Boundary terms in a cluster bound for the ionic Hubbard model on the distorted diamond chain at n = 5/9

Spin-½ electrons move on an infinite one-dimensional lattice with sites A, B and C in each cell. Each cell's bonds, with the far end's cell offset in brackets, are of two types:
  α (strong sides): A–B, C–A(1), with t = 1
  β (weak sides): A–C, B–A(1), with t = 0.3
Coordination numbers are 4 for A, and 2 for B and C.

  H = −Σ_bonds t T_ij + Σ_sites [U d_i + ε n_i],

with T_ij = Σ_σ (c†_iσ c_jσ + h.c.), n_i = n_i↑ + n_i↓ and d_i = n_i↑ n_i↓. Here U = 4; ε = 0.5 on A; ε = −0.5 on B and C. There are n = 5/9 electrons per site, or 5/3 per cell, and e is the ground-state energy per site.

Take the cluster B0 C0 A1 B1, with sites numbered 1 to 4 in that order. Sites are named by position, so B1 is site B of cell 1. Which equalities between the means of equivalent operators raise its lower bound on e most, starting from equal weights?

Bounds are rounded outwards (lower ones down, upper ones up). Gaps and percentages come from the printed numbers.

Averaging a ground state over the lattice's symmetries keeps its energy and gives equivalent terms equal means. The equivalent sites are B ~ C. So if a cluster operator h has the same total coefficient, for each type of term, as one cell of H − μ Σ n_i, then 3e − (5/3)μ = ⟨h⟩, which is at least the lowest level λ of h over all sectors of particle number and Sᶻ. Each bound has its own best μ, and a cluster's means refer to a mixture of the lowest states of h with the right density. The cluster has the bonds α 23 34, β 13. Equal weights give
  h = −(T_23 + T_34) − 0.6 T_13 + 4 d_3 + (8/3)(d_1 + d_2 + d_4) + 0.5 n_3 − (1/3)(n_1 + n_2 + n_4) − μ[n_3 + (2/3)(n_1 + n_2 + n_4)],
and e ≥ −0.84099 at μ ≈ −0.26. The largest sector has 36 states. Some of the means that should agree are (uncertified)
  n_1 0.473, n_2 0.602, n_4 0.602.

Upper bounds come from trial states. Uncorrelated sites, filled at random so as to minimize just the on-site terms, have energy −5/18. A Hartree–Fock state in a tripled cell (local spins up to 0.36, a net spin of 0.04 per site, densities that differ by up to 0.36 on equivalent sites) gives e ≤ −0.67258. Matrix-product states of bond dimension 16, 40 and 100 give e ≤ −0.74171, −0.74362 and −0.74398. A gap is the distance from a lower bound to −0.74398, relative to the energy −5/18 + 0.74398 ≈ 0.46620 gained over the uncorrelated sites.

If operators F and G are equivalent in the lattice, a multiple of F − G may be added to h, and the best one forces ⟨F⟩ = ⟨G⟩. We write X_ij = Σ_σ (c†_iσ c_jσ + h.c.) n_i,−σ, Y_ij = Σ_σ (c†_iσ c_jσ + h.c.)(n_i,−σ − n_j,−σ)² and R_kij = c†_k↑ c†_k↓ (c_i↓ c_j↑ + c_j↓ c_i↑) + h.c. For the four types of operator whose means disagree most, among simple ones on up to three orbitals, imposing just the most violated relation gives
  n_4 − n_1, with mean 0.129: e ≥ −0.83863;
  X_21 − X_12, with mean 0.037: e ≥ −0.84014;
  d_4 − d_1, with mean 0.015: e ≥ −0.83804;
  n_1 d_2 − n_2 d_1, with mean 0.005: e ≥ −0.83970.
Each step below makes such trials and keeps the best, reoptimizing all coefficients. An arrow is a translation, and ~ another symmetry.
step | F | G | their sites | ⟨F⟩, ⟨G⟩ before | both after | lower bound | its rise as a share of the starting gap
1 | d_4 | d_1 | B1 → B0 | 0.020, 0.005 | 0.012 | −0.83804 | 3.0%
2 | n_2 | n_1 | C0 ~ B0 | 0.609, 0.500 | 0.557 | −0.83639 | 1.7%
3 | R_234 | R_423 | C0 A1 B1 ~ B1 C0 A1 | 0.156, 0.132 | 0.141 | −0.83601 | 0.4%
4 | X_12 | X_21 | B0 C0 ~ C0 B0 | 0.119, 0.096 | 0.108 | −0.83542 | 0.6%
5 | Y_23 | Y_34 | C0 A1 ~ A1 B1 | 0.372, 0.363 | 0.368 | −0.83539 | 0.03%
6 | T_34 | T_23 | A1 B1 ~ C0 A1 | 1.000, 0.991 | 0.995 | −0.83535 | 0.04%

Steps 3, 4 and 5 bring in operators that h did not contain. Rounded to three decimals, the final certificate, at μ = −0.304, adds to h
  1.596(d_4 − d_1) + 0.098(n_2 − n_1) + 0.19(R_234 − R_423) + 0.159(X_12 − X_21) + 0.027(Y_23 − Y_34) + 0.026(T_34 − T_23).
With 0, 1, 2, … electrons the lowest levels are about 0.00, −1.25, −1.999, −1.999, −1.44, −0.29, 2.47, 7.04, 12.82. The proved minimum gives e ≥ [−1.99942 − 0.304 × 5/3]/3 ≥ −0.83537. A separate certificate, not shown, has less rounded coefficients, and its own minimum over all particle numbers gives −0.83535.

Optimizing the weights of H's terms imposes 5 relations and gives −0.83591. Whole families, with S_i the spin at i, P_ij = c†_i↑ c†_i↓ c_j↓ c_j↑ + h.c. and S_ij = ½ c†_i σ c_j + h.c. (σ being the Pauli matrices), add to that:
family | more relations | lower bound | share of that gap closed
+ X_ij | 4 | −0.83510 | 0.9%
+ n_i d_j | 4 | −0.83566 | 0.3%
+ the families on up to two orbitals together | 13 | −0.83487 | 1.1%
+ the families on up to three orbitals together | 19 | −0.83476 | 1.3%
The single families' largest mismatches at the optimized weights are X_12 0.120 against X_21 0.099; n_1 d_2 0.004 against n_2 d_1 0.002.
The families n_i n_j, S_i·S_j, P_ij, Y_ij, d_i d_j, n_k T_ij, S_k·S_ij, R_kij, d_k T_ij, n_k S_i·S_j and d_k S_i·S_j, with eleven relations in all, gain next to nothing alone and have no row. The last row took 0.1 s from a warm start, and the six chosen relations reach 91% of its gain over their starting point.

The gap 0.09078 of the best bound splits among the terms of H by the difference of their uncertified means:
term | coefficient per site | mean in the bound | in the best trial state | part of the gap
d_i on A | 4/3 | 0.0375 | 0.0254 | −0.0161
n_i on A | 1/6 | 0.5444 | 0.4737 | −0.0118
d_i on B and C | 8/3 | 0.0144 | 0.0120 | −0.0064
n_i on B and C | −1/3 | 0.5612 | 0.5965 | −0.0118
T_ij on α bonds | −2/3 | 0.9960 | 0.9309 | 0.0434
T_ij on β bonds | −0.2 | 0.8145 | 0.3475 | 0.0934
These approximate parts add up to 0.0907.

Result: −0.83476 ≤ e ≤ −0.74398, a gap of 19%. The lower bound comes from adding the families on up to three orbitals together, by a separate certificate that is not shown. The best mean-field energy found, −0.67258, is too high by 0.07140 to 0.16218.